The Neumann gap of a polyomino of 22 squares

· · · · · A B · ·
· · · C · · D E ·
F G · H I J K L ·
· M N O P Q · R S
· T · · · · · · ·
U V · · · · · · ·

With ∂ψ/∂n = 0 on the boundary of these 22 unit squares, the continuum −∇² has λ₁ = 0. Bound λ₂. Does the Payne–Weinberger bound for convex regions survive?

Bounds are rounded outwards (lower ones down, upper ones up). Widths and ratios come from the printed bounds.

Let m be the mean of ψ on a square. Over adjacent pairs, Σ(m − m′)² ≤ ∫|∇ψ|², and the variance within the squares is at most ∫|∇ψ|²/π². Adding the variances between and within them gives 1/λ₂ ≤ 1/a + 1/π², where a is the gap of the squares' graph Laplacian.

Dropping EL, OP and PQ leaves a tree. Join every pair of squares by its path. By Cauchy–Schwarz, 22/a is at most the largest total length of the paths through one link.

link | smaller side | sizes | each side's summed distances to it | total length
HI | CFGHMNOTUV | 10, 12 | 31, 34 | 10×12 + 12×31 + 10×34 = 832
IJ | ABDEJKLQRS | 10, 12 | 23, 42 | 10×12 + 12×23 + 10×42 = 816
HO | FGMNOTUV | 8, 14 | 22, 47 | 8×14 + 14×22 + 8×47 = 796
NO | FGMNTUV | 7, 15 | 15, 61 | 7×15 + 15×15 + 7×61 = 757
JK | ABDEKLRS | 8, 14 | 14, 55 | 8×14 + 14×14 + 8×55 = 748
MN | FGMTUV | 6, 16 | 9, 76 | 6×16 + 16×9 + 6×76 = 696
DK | ABDE | 4, 18 | 4, 75 | 4×18 + 18×4 + 4×75 = 444
MT | TUV | 3, 19 | 3, 95 | 3×19 + 19×3 + 3×95 = 399
KL | LRS | 3, 19 | 3, 77 | 3×19 + 19×3 + 3×77 = 345
TV | UV | 2, 20 | 1, 114 | 2×20 + 20×1 + 2×114 = 288
GM | FG | 2, 20 | 1, 98 | 2×20 + 20×1 + 2×98 = 256
LR | RS | 2, 20 | 1, 96 | 2×20 + 20×1 + 2×96 = 252
BD | AB | 2, 20 | 1, 94 | 2×20 + 20×1 + 2×94 = 248
UV | U | 1, 21 | 0, 134 | 21 + 134 = 155
FG | F | 1, 21 | 0, 118 | 21 + 118 = 139
RS | S | 1, 21 | 0, 116 | 21 + 116 = 137
AB | A | 1, 21 | 0, 114 | 21 + 114 = 135
DE | E | 1, 21 | 0, 96 | 21 + 96 = 117
CH | C | 1, 21 | 0, 76 | 21 + 76 = 97
JQ | Q | 1, 21 | 0, 76 | 21 + 76 = 97
IP | P | 1, 21 | 0, 74 | 21 + 74 = 95

So a ≥ 11/416 and λ₂ ≥ 0.0263. The full Laplacian has the diagonal (1, 2, 1, 3, 2, 1, 2, 3, 3, 3, 3, 3, 3, 2, 3, 3, 2, 2, 1, 2, 1, 2). With 0.0507 taken off it, the pivots are 0.949, 0.896, 0.949, 1.83, 1.40, 0.949, 0.896, 1.90, 2.42, 2.54, 1.80, 1.16, 1.83, 1.40, 1.57, 1.42, 0.129, −0.235, 5.20, 1.12, 0.949, 0.00040. Only R's is negative, so a > 0.0507 and λ₂ ≥ 0.0504. From above, try a bilinear ψ with these corner values:

  ·   ·   ·   ·   · −17 −16 −16   ·   ·
  ·   ·   ·   2   2 −17 −16 −15 −15   ·
 18  18  17   2   1  −4 −11 −14 −15   ·
 18  17  15   6   1  −3  −8 −14 −16 −17
  ·  18  16   8   2  −3  −4 −16 −16 −17
 22  21  20   ·   ·   ·   ·   ·   ·   ·
 22  22  21   ·   ·   ·   ·   ·   ·   ·

Summed from A to V, ∫|∇ψ|² = (6 + 4 + 4 + 76 + 4 + 4 + 28 + 94 + 124 + 244 + 144 + 16 + 30 + 448 + 196 + 124 + 94 + 16 + 6 + 88 + 4 + 12)/6 = 883/3, ∫ψ² = (9804 + 8932 + 112 + 7090 + 7834 + 11344 + 10114 + 268 + 118 + 1642 + 5040 + 7840 + 9816 + 4780 + 748 + 82 + 772 + 8656 + 9804 + 12700 + 17032 + 15882)/36 = 75205/18 and ∫ψ = −1/4. Without its mean, ψ gives λ₂ ≤ 0.0705. On triangles of diameter h, Crouzeix–Raviart elements with Liu's correction, and conforming linear ones, give these lower and upper bounds:

h | edges | lower | upper | width/upper | time
1 | 152 | 0.0561 | 0.0708 | 21% | 10 ms
1/2 | 568 | 0.0599 | 0.0659 | 9.1% | 20 ms
1/4 | 2192 | 0.0615 | 0.0640 | 3.9% | 50 ms
1/8 | 8608 | 0.06224 | 0.06318 | 1.5% | 0.4 s (also bounding λ₃ to λ₆)

The farthest corners are 9 apart across and 3 in height. For a convex region, Payne and Weinberger would give λ₂ ≥ π²/90 ≥ 0.10966. Here that is false: it is 1.74 times the upper bound 0.06318, and the bilinear trial state already refutes it.